A dilute three-dimensional Bose gas with four repulsive steps

Spinless bosons fill space, with ħ = mass = 1 and a pair potential v(r) that is 9 up to r = 0.1, 4 up to r = 0.5, 1 up to r = 0.8, 0.25 up to r = 1 and 0 beyond. We bound the ground-state energy per particle, e, in the thermodynamic limit, at the densities n = 0.0001, n = 10⁻⁷, n = 2×10⁻¹⁰ and n = 5×10⁻²⁰.

Bounds on e are rounded outwards (lower ones down, upper ones up), and the gaps between them come from the printed numbers. Each k² is rounded down.

Solve ∇²f = vf outwards, with sinh(κr)/r and cosh(κr)/r, κ = √v: κ = 3 gives f′/f = 0.2982 at r = 0.1, κ = 2 gives f′/f = 0.6309 at r = 0.5, κ = 1 gives f′/f = 0.4043 at r = 0.8 and κ = 0.5 gives f′/f = 0.2815 at r = 1. Matching 1 − a/r gives the scattering length a = 0.2815/1.2815 = 0.2197. Energies marked * are in units of the dilute limit, 2πna. The mean field would give e* ≤ 1.539.

Dyson's lemma. If −∇²f + vf = k²f has f > 0 and f′ ≥ 0 up to R, then integrating along rays in the other particles' Voronoi cells gives H ≥ k²X/2, where X counts the particles with a neighbour within R. The others form a packing, so their share is at most √2/(nR³) (Hales), and e ≥ k²(1 − share)/2.

From above, take such an f with f′(b) just above 0, scaled to 1 from b on. Its product over pairs has e = (n/2)∫g(v − ½∇²ln f) (Jackson–Feenberg). The bracket is nonnegative, and as f ≤ 1 the pair distribution obeys g ≤ f²/(1 − h)², with h = n∫(1 − f²). So e ≤ e₂/(1 − h)², where e₂ = (n/2)∫(f′² + vf²).

Quantity | n = 0.0001 | n = 10⁻⁷ | n = 2×10⁻¹⁰ | n = 5×10⁻²⁰
na³ | 1.06×10⁻⁶ | 1.06×10⁻⁹ | 2.12×10⁻¹² | 5.30×10⁻²²
R | 30 | 310 | 2600 | 4.1×10⁶
k² | 0.0000247 | 2.21×10⁻⁸ | 3.75×10⁻¹¹ | 9.56×10⁻²¹
packed share | 0.5238 | 0.475 | 0.4023 | 0.410
e* ≥ | 0.0426 | 0.0420 | 0.0405 | 0.0408
b | 10 | 100 | 800 | 1.5×10⁶
h | 0.00557 | 0.000553 | 0.0000710 | 6.22×10⁻⁸
e₂* | 1.0270 | 1.0026 | 1.0003 | 1.0000
e* ≤ | 1.0386 | 1.0038 | 1.0005 | 1.0001

Cells (Lieb–Yngvason). In Neumann cells of side ℓ, keep a share η of the kinetic energy, with gap Δ = ηπ²/(2ℓ²), and turn the rest into UX, with U = (1 − η)k²/2. In the constant state |0⟩ of p particles, let q be the chance that a pair is within R, and q₀ ≤ 1 its value without walls. Then ⟨X⟩ ≥ x = p(q/q₀)(1 − (1 − q₀)^(p−1)), and counting pairs gives ⟨X²⟩/⟨X⟩ ≤ w = min(p, p(p − 1)q[2 + (p − 2)(4q₀ + (p − 3)q)]/x). Since X ≥ X|0⟩⟨0|X/⟨X⟩, the cell's energy Eₚ is at least the smaller root of E² − (Δ + Uw)E + ΔUx, and E₁ = 0. If Eₚ ≥ μp − c up to a p at which Eₚ ≥ μp, superadditivity extends that to all p, and e ≥ μ − c/(nℓ³). The tables show a few p, and their x, w and Eₚ* use unrounded inputs.

n = 0.0001: ℓ = 31, R = 10, k² = 0.000685 and η = 0.33 give Δ* = 12.3, U* = 1.66 and q = 0.09498. Take μ* = 0.4144.
p | 2 | 6 | 10
x | 0.1900 | 2.153 | 5.028
w | 2.000 | 6.000 | 10.00
Eₚ* | 0.2526 | 2.190 | 4.145
Eₚ* − μ*p | −0.5762 | −0.2964 | 0.001
The worst of all p ≤ 10 is p = 2, so e* ≥ 0.4144 − 0.5762/2.9791, which certifies 0.220.

n = 10⁻⁷: ℓ = 410, R = 72, k² = 0.00000177 and η = 0.24 give Δ* = 51.0, U* = 4.87 and q = 0.01847. Take μ* = 0.7897.
p | 2 | 3 | 7 | 13 | 19
x | 0.03693 | 0.1095 | 0.7329 | 2.547 | 5.233
w | 2.000 | 2.115 | 2.987 | 5.688 | 10.34
Eₚ* | 0.1515 | 0.4473 | 2.908 | 9.093 | 15.08
Eₚ* − μ*p | −1.4279 | −1.9218 | −2.6199 | −1.1731 | 0.0757
The worst of all p ≤ 19 is p = 7, so e* ≥ 0.7897 − 2.6199/6.8921, which certifies 0.409.

n = 2×10⁻¹⁰: ℓ = 4200, R = 520, k² = 4.69×10⁻⁹ and η = 0.13 give Δ* = 132, U* = 7.39 and q = 0.006888. Take μ* = 1.130.
p | 2 | 7 | 14 | 28 | 42
x | 0.01378 | 0.2836 | 1.196 | 4.703 | 10.16
w | 2.000 | 2.343 | 3.451 | 8.087 | 16.37
Eₚ* | 0.09160 | 1.876 | 7.788 | 28.01 | 48.39
Eₚ* − μ*p | −2.1684 | −6.034 | −8.032 | −3.63 | 0.93
The worst of all p ≤ 42 is p = 14, so e* ≥ 1.130 − 8.032/14.8176, which certifies 0.587.

n = 5×10⁻²⁰: ℓ = 1.6×10⁷, R = 440000, k² = 7.73×10⁻¹⁸ and η = 0.021 give Δ* = 5870, U* = 54.8 and q = 0.00008444. Take μ* = 1.826.
p | 2 | 102 | 205 | 518 | 831
x | 0.0001689 | 0.8662 | 3.500 | 22.11 | 56.19
w | 2.000 | 2.883 | 5.583 | 25.18 | 62.45
Eₚ* | 0.009089 | 46.60 | 188.1 | 1171 | 2773
Eₚ* − μ*p | −3.642911 | −139.652 | −186.23 | 225.132 | 1255.594
The worst of all p ≤ 831 is p = 205, so e* ≥ 1.826 − 186.23/204.8, which certifies 0.916.

Result | n = 0.0001 | n = 10⁻⁷ | n = 2×10⁻¹⁰ | n = 5×10⁻²⁰
e* ≥, cells reoptimized for Temple's Ux(Δ − Uw)/(Δ − Ux) | 0.185 | 0.383 | 0.576 | 0.916
best gap/upper bound | 79% | 59% | 41% | 8.4%